Random pinning in a harmonic pyrochlore lattice: the zero-point energy

Atoms of mass 1 on the infinite pyrochlore lattice (corner-sharing tetrahedra) have one displacement x each. A site has 6 neighbours. A bond costs ½K(x_i − x_j)², with K = 1, and each site has a tether ½x². Independently, with probability 1/3, each tether is removed.
Bound the quantum ground-state energy per atom, e, with ħ = 1.

Bounds and ranges, including those in percent, are rounded outwards (lower ends down, upper ends up). Gaps and other percentages come from the printed bounds.

Let ξ = 1 or 0 be the factor on a tether's stiffness, so that ξ_k = ⟨ξᵏ⟩ = 2/3 for every k ≥ 1. With D the force-constant matrix in mass-weighted coordinates, e = ½ tr √D per atom. This is 1.296592 to 1.296593 if every ξ = 1, and 1.187983 to 1.188011 if every ξ = 0. It is jointly concave in the ξ's and, as a trace norm, jointly convex in their square roots. By Jensen's inequality, the uniform crystal with ξ = 2/3 gives e ≤ 1.2620, and that with ξ = 4/9 = ⟨√ξ⟩² gives e ≥ 1.2381. Raising one ξ lowers D^(−1/2), and with it the slope of e in any other, so e is also concave in the probability. Two pure domains thus give e ≥ 2/3 × 1.296592 + 1/3 × 1.187983 ≥ 1.2603.

At most μ₀ = 1 mode per atom can have ω > 0. The moments μ_k = tr Dᵏ per atom are sums over closed walks on the atoms. Staying has the weight (6 + ξ)/m, and stepping along a bond −K/m. Using one tether j times brings a factor ξ_j:
μ₁ = 6 + ξ₁ = 20/3
μ₂ = 42 + 12ξ₁ + ξ₂ = 152/3
μ₃ = 312 + 126ξ₁ + 18ξ₂ + ξ₃ = 1226/3
μ₄ = 2382 + 1248ξ₁ + 240ξ₂ + 12ξ₁² + 24ξ₃ + ξ₄ = 3396

Now 2e sums ω over the modes, and μ_k sums ω²ᵏ. By Hölder's inequality, e ≤ ½√(μ₀μ₁) ≤ 1.2910 and e ≥ ½√(μ₁³/μ₂) ≥ 1.2091. Polynomials that are nonnegative for ω ≥ 0 and have no odd power beyond ω, summed over the modes, do better:
(ω − 2)²(ω − 3)²(ω² + 10ω + 31) = ω⁶ − 32ω⁴ + 583ω² − 1500ω + 1116 ≥ 0, so 3000e ≤ 1116μ₀ + 583μ₁ − 32μ₂ + μ₃, or e ≤ 1.2634.
ω(ω − 2)²(ω − 3)²(31ω³ + 310ω² + 1111ω + 1500) = 31ω⁸ − 842ω⁶ + 8623ω⁴ − 50004ω² + 54000ω ≥ 0, so 108000e ≥ 50004μ₁ − 8623μ₂ + 842μ₃ − 31μ₄, or e ≥ 1.2526.

Such polynomials with n double roots need the moments up to μ_2n, and the best roots are Gauss nodes. The moments are exact, from an expansion in the fluctuations of ξ with the listed number of terms.
n | μ_2n/μ_(2n−1) | terms | e ≥ | e ≤ | gap/upper bound | seconds from n − 1 to n
2 | 8.31 | 38 | 1.2534 | 1.2626 | 0.73% | 0.002
3 | 8.54 | 164 | 1.25936 | 1.26111 | 0.14% | 0.003
4 | 8.65 | 638 | 1.26039 | 1.26090 | 0.040% | 0.005
5 | 8.72 | 2468 | 1.260717 | 1.260851 | 0.011% | 0.01
6 | 8.76 | 9433 | 1.260800 | 1.260842 | 0.0033% | 0.06
8 | 8.82 | 133574 | 1.260834 | 1.260839 | 0.00040% | 1
In all, 1.260834 ≤ e ≤ 1.260839.

The random mixture lies 0.034% to 0.036% above two pure domains. At other probabilities, with n = 9:
probability | μ₁ | μ₂ | e ≥ | e ≤ | excess over domains
0.1 | 6.9 | 53.7 | 1.285901 | 1.285902 | 0.012% to 0.014%
0.25 | 6.75 | 51.75 | 1.269808 | 1.269810 | 0.028% to 0.030%
0.5 | 6.5 | 48.5 | 1.242818 | 1.242823 | 0.041% to 0.044%
0.75 | 6.25 | 45.25 | 1.215568 | 1.215588 | 0.033% to 0.038%
0.9 | 6.1 | 43.3 | 1.199047 | 1.199098 | 0.014% to 0.022%